Effective mass along ∇z from the ground state's density, in a rhombohedral lattice with space group R3̄

In the infinite continuum, H = −∇² + (∇²√ρ)/√ρ has ground state √ρ, where

ρ = 1 − 0.15 C₁ + 0.15 C₂
C₁ = cos(x + z) + cos(y − z) + cos(x − y − z)
C₂ = cos(2x − y + 3z) + cos(x − 2y − 3z) + cos(x + y − 3z)

The coordinates are the phases of the reciprocal basis vectors, in which ∇² = ∂x² + ∂x∂y + ∂y² + 0.25∂z². For small k along ∇z the lowest band is φ|k|². Bound φ = m/m*, which is also a mean-field condensate's superfluid fraction at this density.

Bounds are rounded outwards (lower ones down, upper ones up). Percentages come from the printed numbers.

For periodic u, the state √ρ exp(iκ(z + u)) has energy κ²J, where J = ⟨ρ|∇(z + u)|²⟩ is a mean over the cell. The best u is exact to order κ², so φ = min J/0.25. Subdividing the cell proves 0.3 ≤ ρ ≤ 1.7, so φ ≥ 0.3. By Cauchy–Schwarz, any conserved current also gives a lower bound. A uniform one gives φ ≥ 1/⟨1/ρ⟩ ≥ 0.92, and straight streamlines (Leggett) the mean of each line's harmonic mean, φ ≥ 0.92. At fixed z, ρ averages to 1, so no u(z) improves on φ ≤ 1.

Any u has a residual r = ∇·ρ∇(z + u), and correcting it would lower J by exactly ⟨r (−∇·ρ∇)⁻¹ r⟩. Replacing ρ there by its extremes puts the minimum between J − R/0.3 and J − R/1.7, where R = ⟨r (−∇²)⁻¹ r⟩. These ten waves are needed, with −∇²f = tf:

wave | t | mean square
f₁ = sin(x + z) − sin(y − z) − sin(x − y − z) | 1.25 | 3/2
f₂ = sin(2x − y + 3z) − sin(x − 2y − 3z) − sin(x + y − 3z) | 5.25 | 3/2
f₃ = sin(x − 2z) − sin(y + 2z) − sin(x − y + 2z) | 2 | 3/2
f₄ = sin(2x + 2z) − sin(2y − 2z) − sin(2x − 2y − 2z) | 5 | 3/2
f₅ = sin(x + 4z) − sin(y − 4z) − sin(x − y − 4z) | 5 | 3/2
f₆ = sin(3x − 2y + 2z) − sin(2x + y − 2z) − sin(x − 3y − 2z) | 8 | 3/2
f₇ = sin(2x − 4z) − sin(2y + 4z) − sin(2x − 2y + 4z) | 8 | 3/2
f₈ = sin(3x − y + 4z) − sin(2x − 3y − 4z) − sin(x + 2y − 4z) | 11 | 3/2
f₉ = sin(2x − y − 6z) − sin(x − 2y + 6z) − sin(x + y + 6z) | 12 | 3/2
f₁₀ = sin(4x − 2y + 6z) − sin(2x − 4y − 6z) − sin(2x + 2y − 6z) | 21 | 3/2

∇z·∇C₁ = −0.25 f₁ and ∇z·∇C₂ = −0.75 f₂. So u = 0 has r = 0.0375 f₁ − 0.1125 f₂ and R = 0.0375²×(3/2)/1.25 + 0.1125²×(3/2)/5.25 ≈ 0.005304, giving 0.929 ≤ φ ≤ 0.988. Next vary u in f₁ and f₂.

−∇·(C₁∇f₁) = −f₃ + (5/4) f₄
−∇·(C₂∇f₁) = −(1/2) f₃ − (1/4) f₄ + (1/4) f₅ − f₆ − f₇ + (7/4) f₈
−∇·(C₁∇f₂) = −(3/2) f₃ + (9/4) f₄ + (9/4) f₅ + 3 f₆ − 3 f₇ + (15/4) f₈
−∇·(C₂∇f₂) = −6 f₉ + (21/4) f₁₀

With coefficients c₁ and c₂, J = 0.25 − 0.1125 c₁ + 0.3375 c₂ + 1.875 c₁² + 7.875 c₂². Near its minimum, u = 0.03 f₁ − 0.021 f₂ has J ≈ 0.24470 and
r = −0.00225 f₂ + 0.002475 f₃ − 0.0003375 f₄ − 0.0082125 f₅ − 0.00495 f₆ + 0.01395 f₇ − 0.0196875 f₈ − 0.0189 f₉ + 0.0165375 f₁₀.
Then R ≈ 0.000184 (its largest parts being 29% from f₈, 24% from f₉ and 20% from f₇), so 0.9763 ≤ φ ≤ 0.9784. The best u has the symmetry of ∇z·∇ρ, and all such waves up to a cutoff give:

symmetrized waves in u | J/0.25 ≤ | φ ≥ | φ ≤ | width/(1 − φ) | time
9 with t ≤ 5.25 | 0.9787 | 0.9764 | 0.9783 | 8.6% | 1 ms
20 with t ≤ 11 | 0.97828 | 0.97728 | 0.97810 | 3.7% | 6 ms
48 with t ≤ 19.25 | 0.97805 | 0.97772 | 0.97799 | 1.2% | 2 ms
106 with t ≤ 32 | 0.9779328 | 0.9779249 | 0.9779314 | 0.029% | 7 ms
239 with t ≤ 57 | 0.97792997 | 0.97792950 | 0.97792989 | 0.0018% | 15 ms

So 1.02256819 ≤ m*/m ≤ 1.02256861. Second order in ρ − 1 gives 1 − 0.005304/0.25, which is provably too high, by about 3.9% of 1 − φ. Along ∇x, φ lies in [0.9759, 0.9760], so that direction is heavier.

Changing the modulation gives:

ρ | second order | certified φ
1 − 0.075 C₁ + 0.075 C₂ | 0.9947 | [0.9946, 0.9947]
1 + 0.15 C₂ | 0.9855 | [0.9852, 0.9853]
1 − 0.15 C₁ | 0.9933 | [0.9931, 0.9932]